Interstitial ordering on the pyrochlore lattice, with V₁, V₂, V₃ and V₄

The infinite pyrochlore lattice has sites (0,0,0), (1,1,0), (1,0,1), (0,1,1), repeated with periods (2,2,0), (2,0,2) and (0,2,2), with metric R² = x² + y² + z². Each site has an occupation n = 0 or 1, and H = Σ V nᵢnⱼ, counting each pair once, with couplings labelled by symmetry class. The particles model guest atoms in the octahedral sites of a spinel framework, ignoring any lower symmetry of the host.

class | R² | example | pairs per site
1 | 2 | (0,0,0) to (1,1,0) | 3
2 | 6 | (0,0,0) to (2,−1,1) | 6
3 | 8 | (0,0,0) to (−2,2,0), no site at its midpoint | 3
4 | 10 | (0,0,0) to (−3,1,0) | 6

Bound the least energy per site E₀ at each filling θ from 0 to 1/2, for (V₁, V₂, V₃, V₄) = (5, −2, 2, 4) and (20, 5, 7, 7).

With spatial averages θ = ⟨n⟩ and P = ⟨nᵢnⱼ⟩, the energy per site is E = 3V₁P₁ + 6V₂P₂ + 3V₃P₃ + 6V₄P₄. An inequality that holds in every state of a small cluster can be averaged over all the cluster's symmetry images. That makes it a linear constraint on these moments in any configuration, periodic or not. Below, a, b, c, … are the values on a cluster's sites, in order, and brackets give the classes of their pairs. Coexisting domains of two structures attain the chord between their points (θ, E). Kanamori's method proves a chord to be E₀ by writing E minus the chord as a sum of nonnegative terms.

For (5, −2, 2, 4), E = 15P₁ − 12P₂ + 6P₃ + 24P₄. A search of periodic cells suggests these structures, with moments (θ, P₁, P₂, P₃, P₄):
I: the empty lattice; (0, 0, 0, 0, 0); E = 0
II: particles only at (0,0,0), (2,3,1), (3,1,2), (1,2,3), with periods (4,0,0), (0,4,0), (0,0,4) (16-site cell); (1/4, 0, 1/8, 0, 0); E = −3/2
III: particles only where 2x + y ≡ 0, 1 mod 4 (8-site cell); (1/2, 1/6, 1/3, 1/6, 1/6); E = 7/2

On the triangle a (2,2,0), b (0,1,1), c (2,0,2) [ab, bc in class 2; ac in 3], the integer N = a−b+c has ⟨N⟩ = θ and ⟨N²⟩ = 3θ − 4P₂ + 2P₃, so N(N−1) ≥ 0 gives L₁ = θ − 2P₂ + P₃ ≥ 0.
Chord I–II is exact, as E + 6θ = 6L₁ + 15P₁ + 24P₄ ≥ 0.
On the triangle a (0,0,0), b (1,1,0), c (2,−1,1) [ab in 1; ac, bc in 2], (a+b−c)(a+b−c−1) ≥ 0 gives L₂ = θ + P₁ − 2P₂ ≥ 0.
On the tetrahedron a (0,0,0), b (−3,1,0), c (−3,0,1), d (0,1,1) [ad, bc in 1; ab, ac, bd, cd in 4], N = a+b+c+d has ⟨N⟩ = 4θ and ⟨N²⟩ = 4θ + 4P₁ + 8P₄, so (N−1)(N−2) ≥ 0 gives L₃ = 1 − 4θ + 2P₁ + 4P₄ ≥ 0.
On the rectangle a (2,−2,0), b (3,−1,0), c (0,0,0), d (1,1,0) [ab, cd in 1; ac, bd in 3; ad, bc in 4], N = a+b+c+d has ⟨N⟩ = 4θ and ⟨N²⟩ = 4θ + 4P₁ + 4P₃ + 4P₄, so (N−1)(N−2) ≥ 0 gives L₄ = 1 − 4θ + 2P₁ + 2P₃ + 2P₄ ≥ 0.
Chord II–III is exact, as E − (20θ − 13/2) = 4L₁ + 2L₂ + (11/2)L₃ + L₄ ≥ 0.

So at chemical potential μ the ground state has θ = 1/4 for −6 < μ < 20. A linear program at fixed θ also bounds E₀, starting from the range that the one-site moment leaves each term alone (Fréchet's inequalities). The table gives its bound at the θ of II and III as larger clusters are admitted, and the worst gap there, relative to the 19/4 by which III beats a random arrangement with the same θ, which has E = 33/4.

θ | 1/4 | 1/2 | gap
each term alone (Fréchet) | −3 | −6 | 200%
plus L on ≤ 3 sites | −3/2 | −3 | 137%
plus L on ≤ 4 sites | −3/2 | 7/2 | 0

For (20, 5, 7, 7), E = 60P₁ + 30P₂ + 21P₃ + 42P₄. The candidates are:
I: θ = 0, E = 0
IV: particles only where 5x + 3y + z ≡ 2 mod 12 (12-site cell); (1/12, 0, 0, 0, 0); E = 0
V: particles only at (2,3,−3), (3,1,−2), (0,0,0), (2,3,1), (1,2,3), (0,0,4), (3,1,6), (1,2,7), with periods (4,0,0), (0,4,0), (0,0,12) (48-site cell); (1/6, 0, 1/24, 0, 0); E = 5/4
II: θ = 1/4, E = 15/4
VI: particles only at (3,3,−4), (0,1,−3), (3,2,−3), (2,0,−2), (1,2,−1), (0,0,0), (3,3,0), (0,1,1), (2,0,2), (2,1,3), (1,2,3), (3,3,4), (0,1,5), (2,0,6), (1,3,6), (1,2,7), with periods (4,0,0), (0,4,0), (0,0,12) (48-site cell); (1/3, 1/18, 11/72, 1/18, 1/18); E = 137/12
VII: particles only where 4x + 3y + 2z ≡ 0, 1, 4, 5, 9 mod 12 (24-site cell); (5/12, 1/9, 2/9, 1/9, 1/9); E = 61/3
III: θ = 1/2, E = 61/2

Chord I–IV is exact, as E = 60P₁ + 30P₂ + 21P₃ + 42P₄ ≥ 0.
On a (1,1,0), b (2,2,0), c (1,0,1), d (0,1,1), e (3,2,1), f (2,3,1), g (2,0,2), k (3,1,2), l (0,2,2), m (1,3,2), o (2,1,3), p (1,2,3), add these lines, whose means follow the arrows:
  −(a + b + c + d + e + f + g + k + l + m + o + p) → −12θ
  ab + ac + ad + be + bf + cd + cg + dl + ef + ek + fm + gk + go + ko + lm + lp + mp + op → 18P₁
  ae + af + ag + al + bc + bd + bk + bm + ck + cl + co + dg + dm + dp + eg + em + eo + fk + fl + fp + gp + kp + lo + mo → 24P₂
  ak + am + bg + bl + ce + cp + df + do + ep + fo + gl + km → 12P₃
  ao + ap + bo + bp + cf + cm + de + dk + el + fg + gm + kl → 12P₄
Over 2¹² states the least sum is −1, so L₅ = 1 − 12θ + 18P₁ + 24P₂ + 12P₃ + 12P₄ ≥ 0.
Chord IV–V is exact, as E − (15θ − 5/4) = (5/4)L₅ + (75/2)P₁ + 6P₃ + 27P₄ ≥ 0.
On a (3,−1,0), b (4,0,0), c (1,1,0), d (2,2,0), e (2,−1,1), f (1,0,1), g (4,1,1), k (3,2,1), add:
  −(a + b + c + d + e + f + g + k) → −8θ
  ab + ae + bg + cd + cf + dk + ef + gk → 8P₁
  af + ag + be + bk + ce + ck + df + dg → 8P₂
  ac + bd + eg + fk → 4P₃
  ad + ak + bc + bf + cg + de + ek + fg → 8P₄
Over 2⁸ states the least sum is −1, so L₆ = 1 − 8θ + 8P₁ + 8P₂ + 4P₃ + 8P₄ ≥ 0.
Chord V–II is exact, as E − (30θ − 15/4) = (15/4)L₆ + 30P₁ + 6P₃ + 12P₄ ≥ 0.
On the regular tetrahedron a (0,0,0), b (1,1,0), c (1,0,1), d (0,1,1) [all pairs in class 1], N = a+b+c+d has ⟨N⟩ = 4θ and ⟨N²⟩ = 4θ + 12P₁, so (N−1)(N−2) ≥ 0 gives L₇ = 1 − 4θ + 6P₁ ≥ 0.
On the sites of L₆, add:
  −2(a + b + c + d + e + f + g + k) → −16θ
  ab + ae + bg + cd + cf + dk + ef + gk → 8P₁
  af + ag + be + bk + ce + ck + df + dg → 8P₂
  ac + bd + eg + fk → 4P₃
  ad + ak + bc + bf + cg + de + ek + fg → 8P₄
Over 2⁸ states the least sum is −3, so L₈ = 3 − 16θ + 8P₁ + 8P₂ + 4P₃ + 8P₄ ≥ 0.
Chord II–VI is exact, as E − (92θ − 77/4) = (3/2)L₃ + 3L₄ + (7/2)L₇ + (15/4)L₈ ≥ 0.
On the sites of L₅, add:
  −4(a + b + c + d + e + f + g + k + l + m + o + p) → −48θ
  ab + ac + ad + be + bf + cd + cg + dl + ef + ek + fm + gk + go + ko + lm + lp + mp + op → 18P₁
  ae + af + ag + al + bc + bd + bk + bm + ck + cl + co + dg + dm + dp + eg + em + eo + fk + fl + fp + gp + kp + lo + mo → 24P₂
  ak + am + bg + bl + ce + cp + df + do + ep + fo + gl + km → 12P₃
  ao + ap + bo + bp + cf + cm + de + dk + el + fg + gm + kl → 12P₄
Over 2¹² states the least sum is −10, so L₉ = 5 − 24θ + 9P₁ + 12P₂ + 6P₃ + 6P₄ ≥ 0.
Chord VI–VII is exact, as E − (107θ − 97/4) = (21/4)L₃ + 3L₄ + (7/2)L₇ + (5/2)L₉ ≥ 0.
On the sites of L₆, add:
  −3(a + b + c + d + e + f + g + k) → −24θ
  ab + ae + bg + cd + cf + dk + ef + gk → 8P₁
  af + ag + be + bk + ce + ck + df + dg → 8P₂
  ac + bd + eg + fk → 4P₃
  ad + ak + bc + bf + cg + de + ek + fg → 8P₄
Over 2⁸ states the least sum is −6, so L₁₀ = 3 − 12θ + 4P₁ + 4P₂ + 2P₃ + 4P₄ ≥ 0.
Chord VII–III is exact, as E − (122θ − 61/2) = (3/2)L₃ + 3L₄ + (7/2)L₇ + (15/2)L₁₀ ≥ 0.
So θ = 1/12 for 0 < μ < 15, θ = 1/6 for 15 < μ < 30, θ = 1/4 for 30 < μ < 92, θ = 1/3 for 92 < μ < 107 and θ = 5/12 for 107 < μ < 122. At θ = 1/2 the linear program's bound, with Fréchet's inequalities always kept, drops from 61/2 to 57/2 without L₇ and 117/4 without L₁₀. No other single L matters there.

The searches whose results were kept took 1 s, with candidate clusters and inequalities already listed.